Traces of powers of H for seven Pauli strings on four qubits

Each site has a spin ½ with Pauli matrices X, Y, Z, and a string is a product of these. From symmetries and four moments of the spectrum, bound the lowest eigenvalue E₀ of
  (a) H = −2X₃ − 3Y₄ + 2X₁X₂ − 3X₁X₃ + Y₁Y₃ + 2Z₁X₄ − 2X₁X₃Y₄
  (b) H = X₃ − Y₄ + X₁X₂ + X₁X₃ + Y₁Y₃ − Z₁X₄ + X₁X₃Y₄

Bounds are rounded outwards (lower ones down, upper ones up). Percentages come from the rounded numbers as printed.

(a) Let τ be the trace divided by 16, which picks out the constant term. Then τ(H) = 0 and τ(H²) = 4 + 9 + 4 + 9 + 1 + 4 + 4 = 35. The commuting pairs give
  2(−2X₃)(−3Y₄) = 12X₃Y₄
  2(−2X₃)(2X₁X₂) = −8X₁X₂X₃
  2(−2X₃)(−3X₁X₃) = 12X₁
  2(−2X₃)(2Z₁X₄) = −8Z₁X₃X₄
  2(−2X₃)(−2X₁X₃Y₄) = 8X₁Y₄
  2(−3Y₄)(2X₁X₂) = −12X₁X₂Y₄
  2(−3Y₄)(−3X₁X₃) = 18X₁X₃Y₄
  2(−3Y₄)(Y₁Y₃) = −6Y₁Y₃Y₄
  2(−3Y₄)(−2X₁X₃Y₄) = 12X₁X₃
  2(2X₁X₂)(−3X₁X₃) = −12X₂X₃
  2(2X₁X₂)(−2X₁X₃Y₄) = −8X₂X₃Y₄
  2(−3X₁X₃)(Y₁Y₃) = 6Z₁Z₃
  2(−3X₁X₃)(−2X₁X₃Y₄) = 12Y₄
  2(Y₁Y₃)(−2X₁X₃Y₄) = 4Z₁Z₃Y₄
  2(2Z₁X₄)(−2X₁X₃Y₄) = 8Y₁X₃Z₄
so H² = 35 + 12X₃Y₄ − 8X₁X₂X₃ + 12X₁ − 8Z₁X₃X₄ + 8X₁Y₄ − 12X₁X₂Y₄ + 18X₁X₃Y₄ − 6Y₁Y₃Y₄ + 12X₁X₃ − 12X₂X₃ − 8X₂X₃Y₄ + 6Z₁Z₃ + 12Y₄ + 4Z₁Z₃Y₄ + 8Y₁X₃Z₄. Pairing equal strings, τ(H³) = −3·12 − 3·12 − 2·18 = −108 and τ(H⁴) = 35² + 12² + 8² + 12² + 8² + 8² + 12² + 18² + 6² + 12² + 12² + 8² + 6² + 12² + 4² + 8² = 2821.

By Samuelson's inequality, a value taken by a fraction w of a list is within √(variance·(1/w − 1)) of its mean. With w = 1/16, E₀ ≥ −√(35·15) = −5√21 ≥ −22.9129.

The same inequality holds for the spectrum of (H − 1/2)². For (H − a)², the mean is τ(H²) + a² and the variance is τ(H⁴) − τ(H²)² − 4aτ(H³) + 4a²τ(H²). Here the mean is 35 + 1/4 = 141/4 and the variance is 2821 − 1225 + 216 + 35 = 1847. So (E₀ − 1/2)² ≤ 141/4 + √(1847·15) = 141/4 + √27705, and E₀ ≥ −13.7021.

The best mixed state proportional to (H − b)² has as its energy the lower root of τ(H²)x² − τ(H³)x − τ(H²)². From 35x² + 108x − 1225 = 0, E₀ ≤ −7.6568. To do better, take these blocks side by side (unnormalized, with Z = 1 on ↑):
  5|↑↑↑⟩ + (−1 + 5i)|↑↑↓⟩ + 4|↑↓↑⟩ + (−1 + 4i)|↑↓↓⟩ + (4 + i)|↓↑↑⟩ + 4i|↓↑↓⟩ + (5 + i)|↓↓↑⟩ + 5i|↓↓↓⟩ on sites 1, 3 and 4, with ⟨X₁⟩ = 20/21, ⟨X₃⟩ = ⟨Y₄⟩ = ⟨X₁X₃⟩ = 41/42, ⟨Y₁Y₃⟩ = ⟨Z₁X₄⟩ = −3/14, ⟨X₁X₃Y₄⟩ = 1
  |↑⟩ − |↓⟩ on site 2, with ⟨X₂⟩ = −1
A term's mean is the product of its parts' means in the blocks. This gives ⟨H⟩ = −2·(41/42) − 3·(41/42) + 2·(20/21)·(−1) − 3·(41/42) − 3/14 + 2·(−3/14) − 2 = −173/14 ≤ −12.3571.

Hence −13.7021 ≤ E₀ ≤ −12.3571, a gap of 11% of the trial energy's depth below the spectrum's mean (at 0). Numerically (uncertified) E₀ ≈ −12.3648, so the lower bound has over 99% of the slack.

(b) Here τ(H²) = 1 + 1 + 1 + 1 + 1 + 1 + 1 = 7. The commuting pairs give
  2(X₃)(−Y₄) = −2X₃Y₄
  2(X₃)(X₁X₂) = 2X₁X₂X₃
  2(X₃)(X₁X₃) = 2X₁
  2(X₃)(−Z₁X₄) = −2Z₁X₃X₄
  2(X₃)(X₁X₃Y₄) = 2X₁Y₄
  2(−Y₄)(X₁X₂) = −2X₁X₂Y₄
  2(−Y₄)(X₁X₃) = −2X₁X₃Y₄
  2(−Y₄)(Y₁Y₃) = −2Y₁Y₃Y₄
  2(−Y₄)(X₁X₃Y₄) = −2X₁X₃
  2(X₁X₂)(X₁X₃) = 2X₂X₃
  2(X₁X₂)(X₁X₃Y₄) = 2X₂X₃Y₄
  2(X₁X₃)(Y₁Y₃) = −2Z₁Z₃
  2(X₁X₃)(X₁X₃Y₄) = 2Y₄
  2(Y₁Y₃)(X₁X₃Y₄) = −2Z₁Z₃Y₄
  2(−Z₁X₄)(X₁X₃Y₄) = 2Y₁X₃Z₄
so H² = 7 − 2X₃Y₄ + 2X₁X₂X₃ + 2X₁ − 2Z₁X₃X₄ + 2X₁Y₄ − 2X₁X₂Y₄ − 2X₁X₃Y₄ − 2Y₁Y₃Y₄ − 2X₁X₃ + 2X₂X₃ + 2X₂X₃Y₄ − 2Z₁Z₃ + 2Y₄ − 2Z₁Z₃Y₄ + 2Y₁X₃Z₄. Pairing equal strings, τ(H³) = −2 − 2 − 2 = −6 and τ(H⁴) = 7² + 2² + 2² + 2² + 2² + 2² + 2² + 2² + 2² + 2² + 2² + 2² + 2² + 2² + 2² + 2² = 109.

With w = 1/16, E₀ ≥ −√(7·15) = −√105 ≥ −10.2470.

The same inequality holds for the spectrum of (H − 1/2)². Here the mean is 7 + 1/4 = 29/4 and the variance is 109 − 49 + 12 + 7 = 79. So (E₀ − 1/2)² ≤ 29/4 + √(79·15) = 29/4 + √1185, and E₀ ≥ −5.9556.

From 7x² + 6x − 49 = 0, E₀ ≤ −3/7 − 4√22/7 ≤ −3.1088. To do better, start from the state with X₁ = Y₄ = 1, X₂ = X₃ = −1. With c = cos θ and s = sin θ, U = exp(iθG/2) has U†PU = cP + i·sPG if P anticommutes with G. Apply U in turn for
  G = Y₁Z₃, c₁ = 15/17, s₁ = −8/17
  G = Z₁Z₄, c₂ = 24/25, s₂ = 7/25
Only products of the fixed strings have nonzero means in the starting state, so ⟨X₃⟩ = −c₁ = −15/17, ⟨Y₄⟩ = c₂ = 24/25, ⟨X₁X₂⟩ = −c₁c₂ = −72/85, ⟨X₁X₃⟩ = −c₂ = −24/25, ⟨Y₁Y₃⟩ = s₁c₂ = −192/425, ⟨Z₁X₄⟩ = s₂ = 7/25, ⟨X₁X₃Y₄⟩ = −1. This gives ⟨H⟩ = −15/17 − 24/25 − 72/85 − 24/25 − 192/425 − 7/25 − 1 = −2287/425 ≤ −5.3811.

Hence −5.9556 ≤ E₀ ≤ −5.3811, a gap of 11% of the trial energy's depth below the spectrum's mean (at 0). Numerically E₀ ≈ −5.3855, so the lower bound has over 99% of the slack.